Ground-state phase diagram of the Ising model on the Cairo pentagonal lattice

The infinite Cairo pentagonal lattice has sites (0,0), (4,4) of type A and (1,−3), (−3,−1), (3,1), (−1,3) of type B, repeated with periods (8,0) and (0,8), with metric R² = x² + y². Each site has a spin σ = ±1, and H = Σ J σᵢσⱼ + Σ Y σᵢσⱼσₖσₗ, counting each pair once, with couplings labelled by symmetry class. Y acts on every image of the 4-site cluster (0,0), (3,1), (−1,3), (1,5) (4/3 per site).

class | R² | example | pairs per site
1 | 8 | (5,−1) to (3,1), B–B | 1/3
2 | 10 | (0,0) to (3,1), A–B | 4/3
3 | 20 | (3,1) to (−1,3), B–B | 4/3

Bound the ground-state energy per site, E₀, for all real J₁, J₂, J₃ and Y.

With spatial averages C = ⟨σᵢσⱼ⟩ and U = ⟨σᵢσⱼσₖσₗ⟩, the energy per site is E = (1/3)J₁C₁ + (4/3)J₂C₂ + (4/3)J₃C₃ + (4/3)YU. An inequality that holds in every state of a small cluster can be averaged over all the cluster's symmetry images. That makes it a linear constraint on these moments in any configuration, periodic or not. Below, a, b, c, … are the values on a cluster's sites, in order, and brackets give the classes of their pairs.

On the right triangle a (0,0), b (3,1), c (−1,3) [ab, ac in class 2; bc in 3], ⟨(b+c−a)²⟩ = 3 − 4C₂ + 2C₃ ≥ 1, as the sum is odd, so L₁ = 1 − 2C₂ + C₃ ≥ 0.
On the sites of L₁, (a+b+c)² ≥ 1 gives L₂ = 1 + 2C₂ + C₃ ≥ 0.
On the triangle a (3,1), b (−1,3), c (1,5) [bc in 1; ab, ac in 3], (b+c−a)² ≥ 1 gives L₃ = 1 + C₁ − 2C₃ ≥ 0.
On the sites of L₃, (a+b+c)² ≥ 1 gives L₄ = 1 + C₁ + 2C₃ ≥ 0.
On a (0,0), b (3,1), c (−1,3), d (1,5), add these lines, whose means follow the arrows:
  −cd → −C₁
  −ab → −C₂
  abcd → U
Over 2⁴ states the least sum is −1, so L₅ = 1 − C₁ − C₂ + U ≥ 0.
On the sites of L₅, add:
  −cd → −C₁
  ab → C₂
  −abcd → −U
Over 2⁴ states the least sum is −1, so L₆ = 1 − C₁ + C₂ − U ≥ 0.
On the sites of L₅, add:
  −ac → −C₂
  −bd → −C₃
  abcd → U
Over 2⁴ states the least sum is −1, so L₇ = 1 − C₂ − C₃ + U ≥ 0.
On the sites of L₅, add:
  −ac → −C₂
  bd → C₃
  −abcd → −U
Over 2⁴ states the least sum is −1, so L₈ = 1 − C₂ + C₃ − U ≥ 0.
On the sites of L₅, add:
  ac → C₂
  −bd → −C₃
  −abcd → −U
Over 2⁴ states the least sum is −1, so L₉ = 1 + C₂ − C₃ − U ≥ 0.
On the sites of L₅, add:
  ac → C₂
  bd → C₃
  abcd → U
Over 2⁴ states the least sum is −1, so L₁₀ = 1 + C₂ + C₃ + U ≥ 0.
On the sites of L₅, add:
  cd → C₁
  −ab → −C₂
  −abcd → −U
Over 2⁴ states the least sum is −1, so L₁₁ = 1 + C₁ − C₂ − U ≥ 0.
On the sites of L₅, add:
  cd → C₁
  ab → C₂
  abcd → U
Over 2⁴ states the least sum is −1, so L₁₂ = 1 + C₁ + C₂ + U ≥ 0.
On a (5,−1), b (0,0), c (3,1), d (−1,3), e (1,5), add:
  3de → 3C₁
  −3bc − 4bd → −7C₂
  3(cd + ce) → 6C₃
  2ab − 2be → 0, in a further class 4, with R² = 26
  ae − ad → 0, in a further class 7, with R² = 52
  −3bcde → −3U
Over 2⁵ states the least sum is −5, so L₁₃ = 5 + 3C₁ − 7C₂ + 6C₃ − 3U ≥ 0.
On the sites of L₁₃, add:
  3de → 3C₁
  4bd + 3bc → 7C₂
  3(cd + ce) → 6C₃
  2be − 2ab → 0, in class 4
  ae − ad → 0, in class 7
  3bcde → 3U
Over 2⁵ states the least sum is −5, so L₁₄ = 5 + 3C₁ + 7C₂ + 6C₃ + 3U ≥ 0.
On a (−1,−5), b (1,−3), c (−3,−1), d (5,−1), e (0,0), f (−5,1), g (3,1), k (−1,3), l (1,5), add:
  ab + cf + dg + kl → 4C₁
  −4(be + ce + eg + ek) → −16C₂
  2(ac + bc + bd + bg + ck + fk + gk + gl) → 16C₃
  ad + af + dl + fl − (ag + bf + cl + dk) → 0, in class 7
  −2(abce + bdeg + cefk + egkl) → −8U
Over 2⁹ states the least sum is −12, so L₁₅ = 3 + C₁ − 4C₂ + 4C₃ − 2U ≥ 0.
On the sites of L₁₅, add:
  ab + cf + dg + kl → 4C₁
  4(be + ce + eg + ek) → 16C₂
  2(ac + bc + bd + bg + ck + fk + gk + gl) → 16C₃
  ad + af + dl + fl − (ag + bf + cl + dk) → 0, in class 7
  2(abce + bdeg + cefk + egkl) → 8U
Over 2⁹ states the least sum is −12, so L₁₆ = 3 + C₁ + 4C₂ + 4C₃ + 2U ≥ 0.

These enclose a polytope with 13 vertices. As E is linear, its least value at a vertex bounds E₀ from below.

vertex | k with Lₖ = 0 | C₁ | C₂ | C₃ | U | E
I | 1, 3, 5, 6, 7, 8, 9, 11 | 1 | 1 | 1 | 1 | (J₁ + 4J₂ + 4J₃ + 4Y)/3
II | 1, 2, 4, 5, 6, 8, 10, 15, 16 | 1 | 0 | −1 | 0 | (J₁ − 4J₃)/3
III | 2, 3, 5, 6, 7, 9, 10, 12 | 1 | −1 | 1 | −1 | (J₁ − 4J₂ + 4J₃ − 4Y)/3
IV | 1, 8, 11, 13, 15 | 0 | 1/2 | 0 | 1/2 | (2J₂ + 2Y)/3
V | 2, 10, 12, 14, 16 | 0 | −1/2 | 0 | −1/2 | (−2J₂ − 2Y)/3
VI | 1, 3, 4, 7, 11, 12, 13 | −1 | 1/2 | 0 | −1/2 | (2J₂ − J₁ − 2Y)/3
VII | 2, 3, 4, 9, 11, 12, 14 | −1 | −1/2 | 0 | 1/2 | (2Y − J₁ − 2J₂)/3
VIII | 1, 4, 5, 7, 10, 12 | −1/3 | 1/3 | −1/3 | −1 | (4J₂ − J₁ − 4J₃ − 12Y)/9
IX | 4, 8, 11, 13, 15 | −1/3 | 0 | −1/3 | 2/3 | (8Y − J₁ − 4J₃)/9
X | 4, 10, 12, 14, 16 | −1/3 | 0 | −1/3 | −2/3 | (−J₁ − 4J₃ − 8Y)/9
XI | 2, 4, 6, 8, 9, 11 | −1/3 | −1/3 | −1/3 | 1 | (12Y − J₁ − 4J₂ − 4J₃)/9
XII | 1, 4, 13, 15 | −1/7 | 2/7 | −3/7 | 0 | (8J₂ − J₁ − 12J₃)/21
XIII | 2, 4, 14, 16 | −1/7 | −2/7 | −3/7 | 0 | (−J₁ − 8J₂ − 12J₃)/21

Periodic structures realize these:
I: σ = +1 everywhere.
II: σ = −1 only where x ≡ 0, 3, 5 mod 8 (6-site cell).
III: σ = +1 on type A and σ = −1 on type B.
IV: σ = −1 only where x + y ≡ 0, 2, 14 mod 16 (12-site cell).
V: σ = −1 only where x − y ≡ 0, 6, 10, 12 mod 16 (12-site cell).
VI: σ = −1 only where x + 3y ≡ 0, 6, 10 mod 16 (12-site cell).
VII: σ = −1 only at (1,−3), (5,−1), (0,0), (−5,1), (4,4), (1,5), with periods (8,8), (8,−8) (12-site cell).
VIII: σ = +1 only where y ≡ 1 mod 6 (18-site cell).
IX: σ = −1 only where y ≡ 0, 3, 4, 7, 11, 13, 17, 20, 21 mod 24 (18-site cell).
X: σ = −1 only where y ≡ 0, 1, 4, 5, 9, 15, 19, 20, 23 mod 24 (18-site cell).
XI: σ = +1 only where y ≡ 1, 3 mod 6 (18-site cell).

No structure was found for XII or XIII, so the bounds do not meet everywhere. At J₁ = 3, J₂ = 4, J₃ = 3, Y = 1, for example, XIII and V give −71/21 ≤ E₀ ≤ −10/3, a gap of 0.32% of the range of the realized vertices' energies, −10/3 to 35/3. A realized vertex is a ground state wherever no adjacent vertex (in brackets) is lower, for example:
IX: J₁ ≥ 2J₃ + 2Y (II), J₁ + 6J₂ + 4J₃ ≥ 2Y (IV), 3J₂ + 2J₃ ≥ J₁ + 7Y (VI), Y ≥ J₂ (XI), J₁ + 6J₂ ≥ 2J₃ + 14Y (XII).
X: J₁ + 2Y ≥ 2J₃ (II), J₁ + 4J₃ + 2Y ≥ 6J₂ (V), 2J₃ + 7Y ≥ J₁ + 3J₂ (VII), J₂ ≥ Y (VIII), J₁ + 14Y ≥ 6J₂ + 2J₃ (XIII).
XI: J₁ + 4J₂ + 4J₃ ≥ 0 (I), J₁ + J₂ ≥ 2J₃ + 3Y (II), J₁ + 4J₃ ≥ 2J₂ + 6Y (III), 2J₃ ≥ J₁ + J₂ + 3Y (VII), J₂ ≥ Y (IX).

The last table starts from the box in which each moment has its own range, and admits the Lₖ by cluster size. It counts the region's vertices and those that a structure realizes. The searches whose results were kept took 0.9 s.

inequalities | vertices | realized | relative volume
none | 16 | 2 | 10.9
up to 3 sites | 10 | 2 | 2.72
up to 4 sites | 9 | 7 | 1.01
up to 5 sites | 13 | 11 | 1.002
up to 9 sites | 13 | 11 | 1.000